Two electrons in a prolate quantum dot

Two electrons in a trap with frequencies 2, 2 and 1 have the relative Hamiltonian H = p² + ¼[4(x² + y²) + z²] + λ/r on ℝ³, in oscillator units, with λ = 2. E₁ ≤ E₂ ≤ … are its triplet levels that are even in z, with angular momentum 1 about that axis.

Bounds, including ρ, are rounded outwards (lower ones down, upper ones up). Gaps come from the printed numbers.

At λ = 0, the levels (i + ½) + 2(j + 1), with i even and j = 1, 3, …, begin with 4.5 at (0, 1), 6.5 at (2, 1), 8.5 at (0, 3), 8.5 at (4, 1) and 10.5 at (2, 3). The tangent 2/r ≥ 3/1.92 − r²/1.92³ takes 0.56514 off each squared trap frequency, leaving modes 0.6594 and 1.8533. So E₁ ≥ 5.598 from 1.5625 + 0.5 × 0.6594 + 2 × 1.8533 and E₂ ≥ 6.917 from 1.5625 + 2.5 × 0.6594 + 2 × 1.8533.

Trial functions are rᵏ Y(l, m = 1) exp(−0.35r²), with θ the angle from the z axis and |l| ≤ k ≤ D. H sends rᵏ to [l(l + 1) − k(k + 1)]rᵏ⁻² + λrᵏ⁻¹ + (1.4k + 2.1)rᵏ + (0.51 − 0.75 cos²θ)rᵏ⁺², and between l = 1, 3 and 5, cos²θ has diagonal 1/5, 7/15, 19/39 and couplings √(8/175) and √(40/693).

Levels rise with λ, and if Eₙ₊₁ ≥ ρ, a state with mean η < ρ and variance σ² proves Eₙ ≥ η − σ²/(ρ − η). So start from E₅ ≥ 10.5, and raise λ while the Ritz value of E₄ (D = 28) stays under that.
λ | Ritz values just below η | η − σ²/(ρ − η) | from here on
2 | 5.81, 7.41, 9.25 | 9.66202 − (2.03×10⁻¹²)/(10.5 − 9.66202) | E₄ ≥ 9.662

At λ = 2, take ρ = 9.662. On the lowest three Ritz vectors, each negative eigenvalue μ of H − ρ against (H − ρ)² gives one of Lehmann's lower bounds ρ + 1/μ, from E₃ down. E₁'s gap is relative to its Coulomb shift 1.31.
D | functions | E₃ | E₂ | E₁ | σ² for E₁ | gap | time
4 | 6 | [7.14, 9.70] | [5.79, 7.90] | ≤ 5.832 | 0.099 | – | 8 ms
6 | 12 | [7.51, 9.57] | [5.81, 7.49] | [5.21, 5.82] | 0.014 | 47% | 9 ms
8 | 20 | [7.70, 9.37] | [7.21, 7.42] | [5.80759, 5.80831] | 0.0014 | 0.055% | 10 ms
12 | 42 | [9.196, 9.257] | [7.40799, 7.40838] | [5.8081656, 5.8081673] | 6.3×10⁻⁶ | 0.00013% | 30 ms
16 | 72 | [9.25372, 9.25437] | [7.4083102, 7.4083121] | [5.808166885, 5.808166890] | 1.8×10⁻⁸ | 3.8×10⁻⁷% | 40 ms
For E₁ alone, ρ = 6.917 would have served too. E₁'s trial state has weights 0.9057, 0.0882, 0.0058, 0.0003 in l = 1, 3, 5, 7, and under 0.0001 in each other l.